Ground-state bootstrap of two coupled Kerr oscillators with two-photon driving

Bosonic modes a and b have, with no cut-off on the number of quanta,
  H = a†²a² − a†a − (a†² + a²) + b†²b² − b†b − (b†² + b²) − 0.25(a†²b² + b†²a²) − (a†b + b†a).
Bound its lowest eigenvalue E₀ on both sides.

Bounds, including derived ones, are rounded outwards (lower ones down, upper ones up). Widths and growth factors come from the printed numbers, and keep two significant digits.

Means are taken in a ground state, averaged over (a, b) → (−a, −b), (a, b) → (b, a) and complex conjugation, so they are real. The equations of motion are
  [a, H] = 2a†a² − 0.5a†b² − 2a† − a − b
  [b, H] = −0.5b†a² + 2b†b² − a − 2b† − b
Stationarity, ⟨[O, H]⟩ = 0, gives
  O = a²: 4⟨a†a³⟩ − ⟨a†ab²⟩ − 4⟨a†a⟩ − 2⟨ab⟩ − 0.5⟨b²⟩ − 2 = 0
  O = ab: −0.5⟨b†a³⟩ + 2⟨a†a²b⟩ + 2⟨b†ab²⟩ − 0.5⟨b†³a⟩ − ⟨a²⟩ − 2⟨ab⟩ − 4⟨b†a⟩ − ⟨b²⟩ = 0
  O = b²: −⟨b†a²b⟩ + 4⟨b†b³⟩ − 0.5⟨a²⟩ − 2⟨ab⟩ − 4⟨b†b⟩ − 2 = 0
No operator lowers the ground energy, so ⟨O†[H, O]⟩ ≥ 0:
  O = a: −2⟨a†²a²⟩ + 0.5⟨b†²a²⟩ + 2⟨a²⟩ + ⟨a†a⟩ + ⟨b†a⟩ ≥ 0
  O = a†: 2⟨a†²a²⟩ − 0.5⟨b†²a²⟩ − 2⟨a²⟩ + 3⟨a†a⟩ − ⟨b†a⟩ − 1 ≥ 0
  O = a†a: ⟨b†²a²⟩ + 4⟨a²⟩ + ⟨b†a⟩ ≥ 0
  O = a†b: 0.5⟨a†b†²a³⟩ + 2⟨a†²b†a²b⟩ − 0.5⟨b†³a²b⟩ − 2⟨a†b†²ab²⟩ + ⟨a†b†a²⟩ − 2⟨b†a²b⟩ + 0.5⟨b†²a²⟩ + 2⟨a†ab²⟩ + 4⟨a†b†ab⟩ − ⟨b†²ab⟩ − 2⟨b†²b²⟩ + ⟨b†a⟩ + 2⟨b²⟩ ≥ 0

By themselves, squares O†O with O above degree 2 add nothing, since their leading terms can't cancel. They count in the rows that impose both ⟨O†O⟩ ≥ 0 and ⟨O†[H, O]⟩ ≥ 0. The table has the least and greatest ⟨H⟩ that the constraints allow, for all O up to a degree, from exactly checked semidefinite duals. The width between them is relative to 0.293, the best upper bound's gain over the best coherent state, whose energy is about −10.667.

constraints | free moments | lower | upper | width | seconds
squares only | 15 | −11.056 | none | — | 0.04
both, degree 2 | 23 | −11.056 | −1.850 | 31 | 0.1
both, degree 3 | 47 | −10.981 | −2.666 | 28 | 0.3
both, degree 4 | 82 | −10.960103 | −2.666 | 28 | 2
both, degree 5 | 130 | −10.960086737 | −2.666 | 28 | 12
both, degree 6 | 193 | −10.960086737 | −10.861 | 0.34 | 83

A trial state with 30 oscillator states a mode gives E₀ ≤ −10.960086736. With constraints left out at degree 4, each bound's distance from the opposite end of the best interval, [−10.960086737, −10.960086736], grows by the factor in brackets:

restriction | lower | upper
O above degree 2 only annihilates | −11.008 (×2900) | −2.666 (×1.0)
O above degree 2 has at most one creation operator | −10.9612 (×68) | −2.666 (×1.0)
no O above degree 2 mixes modes | −10.9678 (×470) | −2.662 (×1.0)
⟨O†[H, O]⟩ ≥ 0 only to degree 3, stationarity kept | −10.960103 (×1.0) | −2.666 (×1.0)
⟨O†O⟩ only to degree 3 | −10.9642 (×250) | −2.666 (×1.0)

With ⟨H⟩ at most the trial state's energy, the constraints bound other means, beside uncertified values.

mean of | certified at degree 4 | an optimum with squares only
a†a | [2.78345, 2.78359] | 2.79
a†²a² | [7.04656, 7.04712] | 6.98
a†² + a² | [5.22741, 5.22759] | 5.21
a†b + b†a | [5.54472, 5.54501] | 5.56
a†b† + ab | [5.40075, 5.40099] | 5.37
a†b†ab | [7.52274, 7.52341] | 7.48

The best coherent state, rounded to a = 1.6 and b = 1.6, gives E₀ ≤ −10.649. The ratio ⟨a†²a²⟩/⟨a†a⟩² is in [0.9094, 0.9096], so the number distribution is narrower than Poisson's. The covariance of a†a and b†b is negative, in [−0.2257, −0.2241].